The best shape of cluster for the periodic Anderson model on the tetragonal lattice at n = 1

Spin-½ electrons move on an infinite three-dimensional lattice. Each site i also has a second orbital, labelled i′. The bond vectors, in the lattice basis, are of two types:
  α (in the layers): (1,0,0), (0,1,0), with t = 1
  β (between layers): (0,0,1), with t = 0.3
Each site has six bonds.

  H = −Σ_bonds t T_ij + Σ_sites [U₂ d_i′ + ε′ n_i′ − v T_ii′],

with T_ij = Σ_σ (c†_iσ c_jσ + h.c.), n_i = n_i↑ + n_i↓ and d_i = n_i↑ n_i↓. Here U₂ = 4, ε′ = −2 and v = 0.5. There is n = 1 electron per site, and e is the ground-state energy per site.

Which of these clusters of four sites gives the highest lower bound on e? Sites are named by position, so 100 is the site at (1,0,0).
  (a) 000 001 002 010
  (b) 000 001 010 101
  (c) 000 001 010 100
  (d) 000 001 010 011

Bounds are rounded outwards (lower ones down, upper ones up). Gaps come from the printed numbers.

Averaging a ground state over the lattice's symmetries keeps its energy and gives equivalent terms equal means. So if a cluster operator h has the same total coefficient, for each type of term, as one cell of H − μ Σ (n_i + n_i′), then e − μ = ⟨h⟩, which is at least the lowest level λ of h over all sectors of particle number and Sᶻ. Each bound has its own best μ, and a cluster's means refer to a mixture of the lowest states of h with the right density. A cell has two α bonds and one β bond, so with the sites numbered as listed, equal weights are:
cluster | bonds | shape | weight of a bond (α, β) | of a site
(a) | α 14, β 12 23 | path | 2, 1/2 | 1/4
(b) | α 13 24, β 12 | path | 1, 1 | 1/4
(c) | α 13 14, β 12 | star | 1, 1 | 1/4
(d) | α 13 24, β 12 34 | 4-ring | 1, 1/2 | 1/4

Upper bounds come from trial states. Uncorrelated sites, filled at random so as to minimize just the on-site terms, have energy about −2.1180. A Hartree–Fock state in a doubled cell (local spins up to 0.29 per orbital, hardly any net spin) gives e ≤ −2.5390. Separate rods holding 1/2 of the bonds, in matrix-product states of bond dimension 50, give e ≤ −2.3963. A gap is the distance from a lower bound to −2.5390, relative to the energy −2.1180 + 2.5390 = 0.4210 gained over the uncorrelated sites.

Each bound is at its best μ. N lists the particle numbers in one optimal mixture, with uncertified probabilities.
cluster | equal weights | optimized weights | gap | N | seconds
(a) | −5.0967 | −4.1887 | 392% | 3 (0.01), 4 (0.98), 5 (0.01) | 190
(b) | −4.1668 | −4.1666 | 387% | 4 | 7
(c) | −3.9807 | −3.5235 | 234% | 3 (0.12), 4 (0.76), 5 (0.12) | 13
(d) | −4.1247 | −4.1247 | 377% | 4 | 2

Cluster (c) is best either way. More bonds do not settle it: (d) has 4, against 3 in (c). Reweighting helps (a) most, by 0.9080.

The weights of (a), at μ = −2.25, round to
  h = −0.25 T_11′ − 0.25 T_44′ − 2 T_14 − 0.3 T_12 + 2.01 d_1′ + 1.99 d_4′ + 0.07 n_1′ + 0.18 n_4′ + 1.16 n_1 − 0.02 n_2 + 1.11 n_4.
With 0, 1, 2, … electrons the lowest levels are about 0.00, −0.97, −1.938, −1.939, −1.939, −1.939, −1.939, −1.939, −1.939, −1.939, −1.938, −1.84, −1.59, 0.44, 2.59, 5.79, 9.00. The proved minimum gives e ≥ −1.9387 − 2.25 = −4.1887.

For (c), at μ = −2.05, h is the sum over rows of the coefficient times the average of the operators.
operators | equal share | mean at equal shares (uncertified) | optimized coefficient, rounded
T_ii′, total −0.5:
  T_11′ | 1/4 | 0.26 | −0.28
  T_22′ | 1/4 | 0.44 | 0
  T_33′, T_44′ | 1/2 | 0.34 | −0.22
d_i′, total 4:
  d_1′ | 1/4 | 0.00003 | 2.92
  d_2′ | 1/4 | 0.00008 | 0
  d_3′, d_4′ | 1/2 | 0.0005 | 1.08
n_i′, total 0.05:
  n_1′ | 1/4 | 0.02 | −0.03
  n_2′ | 1/4 | 0.91 | 0
  n_3′, n_4′ | 1/2 | 0.50 | 0.08
n_i, total 2.05:
  n_1 | 1/4 | 0.99 | 1.41
  n_2 | 1/4 | 0.09 | 0
  n_3, n_4 | 1/2 | 0.50 | 0.64
The terms that leave no choice add −2(T_13 + T_14)/2 − 0.3 T_12.
The levels are about 0.00, −0.74, −1.476, −1.477, −1.477, −1.477, −1.476, −1.474, −1.460, −1.39, −1.12, −0.75, −0.16, 0.46, 2.70, 5.21, 8.20. The proved minimum gives e ≥ −1.4770 − 2.05 = −3.5270. A separate certificate, not shown, has less rounded coefficients, and its own minimum over all particle numbers gives −3.5235. Equal weights let ⟨n_1⟩ exceed ⟨n_2⟩ by 0.90, and the optimum brings both to about 0.63.

The gap 0.9845 of (c) splits among the terms of H by the difference of their uncertified means:
term | coefficient per site | mean in the bound | in the best trial state | part of the gap
T_ii′ | −0.5 | 0.4067 | 0.5659 | −0.0796
T_ij on α bonds | −2 | 1.2132 | 0.5158 | 1.3948
T_ij on β bonds | −0.3 | 0.5148 | 0.1344 | 0.1141
d_i′ | 4 | 0.0008 | 0.0024 | 0.0064
n_i′ | −2 | 0.3712 | 0.5968 | −0.4512

Two shapes can share H, each adding its own λ. Pairing (c) with (d) gains nothing at this precision. No other pair was tried.

Result: −3.5235 ≤ e ≤ −2.5390, a gap of 234%. The lower bound comes from the separate certificate for cluster (c).

With U₂ set to zero, the optimized bounds become (a) −4.1911, (b) −4.1683, (c) −3.5342 and (d) −4.1266, so the lead is unchanged.